Temple and Schur bounds for Fe₃Mn₂ as a 5-site fragment of the face-centred cubic lattice

Sites 1, 2, 5 are Fe³⁺ (s = 5/2); sites 3, 4 are Mn³⁺ (s = 2). H = Σ J Sᵢ·Sⱼ over 5 bonds (model values, cm⁻¹):
J = 22 on 1–4
J = 20 on 1–3, 2–4, 4–5
J = 10 on 3–4
Bound E(S), the lowest energy of total spin S, and find the ground state's spin.

Bounds are rounded outwards (lower ones down, upper ones up), and the squared elements w and the terms of Schur's sum are rounded up. Errors and differences come from the printed numbers.

With S(…) summing spins, H is H₀ = 20 S₁·S₃ + 20 S(1,2,3,5)·S₄ plus V = 2 S₁·S₄ − 10 S₃·S₄. If S(1,3), S(1,3,5) and S(1,2,3,5) have spins a, b and c, H₀ has Kambe's levels ε = 10 a(a+1) − 10 c(c+1) + 10 S(S+1) − 207.5. Piece by piece,
  2 S₁·S₄ ≥ −2×2×(5/2 + 1) = −14
  −10 S₃·S₄ ≥ −10×2×2 = −40
So V ≥ −14 − 40 = −54.

By Weyl, a sector's nth level is at least its nth ε − 54; ρ is this bound for n = 2. Its first Kambe state has ⟨H⟩ = η ≥ E, where each bond of V adds J × projection factors × the dot product of the groups it joins. V's squared elements w to other states follow from 6j symbols, and only nonzero ones are listed. Temple gives E ≥ η − Σw/(ρ − η) if η < ρ. The Schur complement gives E ≥ L if L < ρ and Σ w/(ε − 54 − L) ≤ η − L.

S = 7/2, 95 multiplets: (a, b, c) = (1/2, 3, 11/2) at ε = −400, (3/2, 3, 11/2) at −370, (3/2, 4, 11/2) at −370, (5/2, 3, 11/2) at −320, …
  η = −400 + 2×(7/33)×(−13) − 10×(−4/33)×(−13) = −4634/11, between −421.273 and −421.272, and ρ = −424.
  To (3/2, 3, 11/2) at −370: w = (2 + 10)²×5915/1089 < 782.15
  To (3/2, 4, 11/2) at −370: w = (2 + 10)²×455/363 < 180.5
  To (1/2, 2, 9/2) at −290: w = (7×2 + 4×10)²×7/99 < 206.19
  To (1/2, 3, 9/2) at −290: w = (7×2 + 4×10)²×7/1089 < 18.744
  To (3/2, 2, 9/2) at −260: w = (2 + 10)²×56/99 < 81.455
  To (3/2, 3, 9/2) at −260: w = (2 + 10)²×245/1089 < 32.397
  To (3/2, 4, 9/2) at −260: w = (2 + 10)²×7/363 < 2.7769
  Temple fails, as η ≥ ρ.
  Schur: L = −455.1 works, as 782.15/31.1 + 180.5/31.1 + 206.19/111.1 + 18.744/111.1 + 81.455/141.1 + 32.397/141.1 + 2.7769/141.1 ≤ 25.15 + 5.804 + 1.856 + 0.169 + 0.578 + 0.23 + 0.02 = 33.807 ≤ 33.827. Weyl's −454 is better.

S = 9/2, 88 multiplets: (a, b, c) = (3/2, 4, 13/2) at ε = −410, (5/2, 4, 13/2) at −360, (5/2, 5, 13/2) at −360, (1/2, 3, 11/2) at −310, …
  η = −410 + 2×(1/5)×(−15) − 10×(2/65)×(−15) = −5348/13, between −411.39 and −411.38, and ρ = −414.
  To (5/2, 4, 13/2) at −360: w = (2 + 10)²×432/169 < 368.1
  To (5/2, 5, 13/2) at −360: w = (2 + 10)²×144/169 < 122.7
  To (1/2, 3, 11/2) at −310: w = (2 + 10)²×49/13 < 542.8
  To (3/2, 3, 11/2) at −280: w = (13×2 − 2×10)²×7/1040 < 0.2424
  To (3/2, 4, 11/2) at −280: w = (13×2 − 2×10)²×21/13520 < 0.05592
  To (5/2, 3, 11/2) at −230: w = (2 + 10)²×7/65 < 15.51
  To (5/2, 4, 11/2) at −230: w = (2 + 10)²×63/845 < 10.74
  To (5/2, 5, 11/2) at −230: w = (2 + 10)²×8/845 < 1.364
  Temple fails, as η ≥ ρ.
  Schur: L = −438.8 works, as 368.1/24.8 + 122.7/24.8 + 542.8/74.8 + 0.2424/104.8 + 0.05592/104.8 + 15.51/154.8 + 10.74/154.8 + 1.364/154.8 ≤ 14.85 + 4.95 + 7.26 + 0.01 + 0.01 + 0.11 + 0.07 + 0.01 = 27.27 ≤ 27.41.

S = 11/2, 73 multiplets: (a, b, c) = (5/2, 5, 15/2) at ε = −400, (7/2, 5, 15/2) at −330, (7/2, 6, 15/2) at −330, (3/2, 4, 13/2) at −300, …
  η = −400 + 2×(23/105)×(−17) − 10×(4/35)×(−17), between −388.02 and −388.01, and ρ = −384.
  To (7/2, 5, 15/2) at −330: w = (2 + 10)²×289/245 < 169.9
  To (7/2, 6, 15/2) at −330: w = (2 + 10)²×17/35 < 69.95
  To (3/2, 4, 13/2) at −300: w = (2 + 10)²×704/175 < 579.3
  To (5/2, 4, 13/2) at −250: w = (23×2 − 12×10)²×44/25725 < 9.367
  To (5/2, 5, 13/2) at −250: w = (23×2 − 12×10)²×44/77175 < 3.123
  To (7/2, 4, 13/2) at −180: w = (2 + 10)²×48/1715 < 4.031
  To (7/2, 5, 13/2) at −180: w = (2 + 10)²×44/1715 < 3.695
  To (7/2, 6, 13/2) at −180: w = (2 + 10)²×1/245 < 0.5878
  Temple: E ≥ −388.02 − 839.9538/4.01 ≥ −597.5, worse than Weyl's −454.
  Schur: L = −408.6 works, as 169.9/24.6 + 69.95/24.6 + 579.3/54.6 + 9.367/104.6 + 3.123/104.6 + 4.031/174.6 + 3.695/174.6 + 0.5878/174.6 ≤ 6.91 + 2.85 + 10.61 + 0.09 + 0.03 + 0.03 + 0.03 + 0.01 = 20.56 ≤ 20.58.

S = 13/2, 54 multiplets: (a, b, c) = (7/2, 6, 17/2) at ε = −370, (9/2, 6, 17/2) at −280, (9/2, 7, 17/2) at −280, (5/2, 5, 15/2) at −270, …
  η = −370 + 2×(37/153)×(−19) − 10×(26/153)×(−19) = −17692/51, between −346.902 and −346.901, and ρ = −334.
  To (9/2, 6, 17/2) at −280: w = (2 + 10)²×72200/163863 < 63.449
  To (9/2, 7, 17/2) at −280: w = (2 + 10)²×3800/18207 < 30.055
  To (5/2, 5, 15/2) at −270: w = (2 + 10)²×3159/952 < 477.84
  To (7/2, 5, 15/2) at −200: w = (37×2 − 26×10)²×65/102816 < 21.872
  To (7/2, 6, 15/2) at −200: w = (37×2 − 26×10)²×65/249696 < 9.006
  To (9/2, 5, 15/2) at −110: w = (2 + 10)²×25/3672 < 0.9804
  To (9/2, 6, 15/2) at −110: w = (2 + 10)²×1625/218484 < 1.0711
  To (9/2, 7, 15/2) at −110: w = (2 + 10)²×25/18207 < 0.19773
  Temple: E ≥ −346.902 − 604.47123/12.901 ≥ −393.8.
  Schur: L = −362.8 works, as 63.449/28.8 + 30.055/28.8 + 477.84/38.8 + 21.872/108.8 + 9.006/108.8 + 0.9804/198.8 + 1.0711/198.8 + 0.19773/198.8 ≤ 2.204 + 1.044 + 12.316 + 0.202 + 0.083 + 0.005 + 0.006 + 0.001 = 15.861 ≤ 15.898.

Diagonalization certifies −438.3348 ≤ E(7/2) ≤ −438.3347. Errors from that upper end, relative to η − E ≈ −421.272 + 438.3347 = 17.0627, with Schur and Ritz keeping the lowest Kambe states exactly:
  Weyl: ≥ −454 (92%)
  1 state: ≥ −455.1 (98.3%), ≤ −421.272 (100%)
  3 states: ≥ −440.1 (10%), ≤ −436.0 (14%)
  6 states: ≥ −438.60 (1.6%), ≤ −437.40 (5.5%)
  11 states: ≥ −438.395 (0.35%), ≤ −438.19 (0.85%)
  19 states: ≥ −438.3376 (0.017%), ≤ −438.323 (0.069%)
Second-order perturbation theory, −421.272 − 782.15/30 − 180.5/30 − 206.19/110 − 18.744/110 − 81.455/140 − 32.397/140 − 2.7769/140 ≈ −456.2, is too low by 105% of η − E.

For other spins Weyl gives E(5/2) ≥ −414 from (1/2, 2, 9/2), E(3/2) ≥ −374 from (1/2, 2, 7/2), E(15/2) ≥ −374 from (9/2, 7, 19/2), and no less for the rest. That leaves S = 7/2 and 9/2 open. With every sector diagonalized, E(7/2) ≤ −438.3347 and any other spin has E ≥ −424.67, so 7/2 is lowest, by at least 13.6647 cm⁻¹.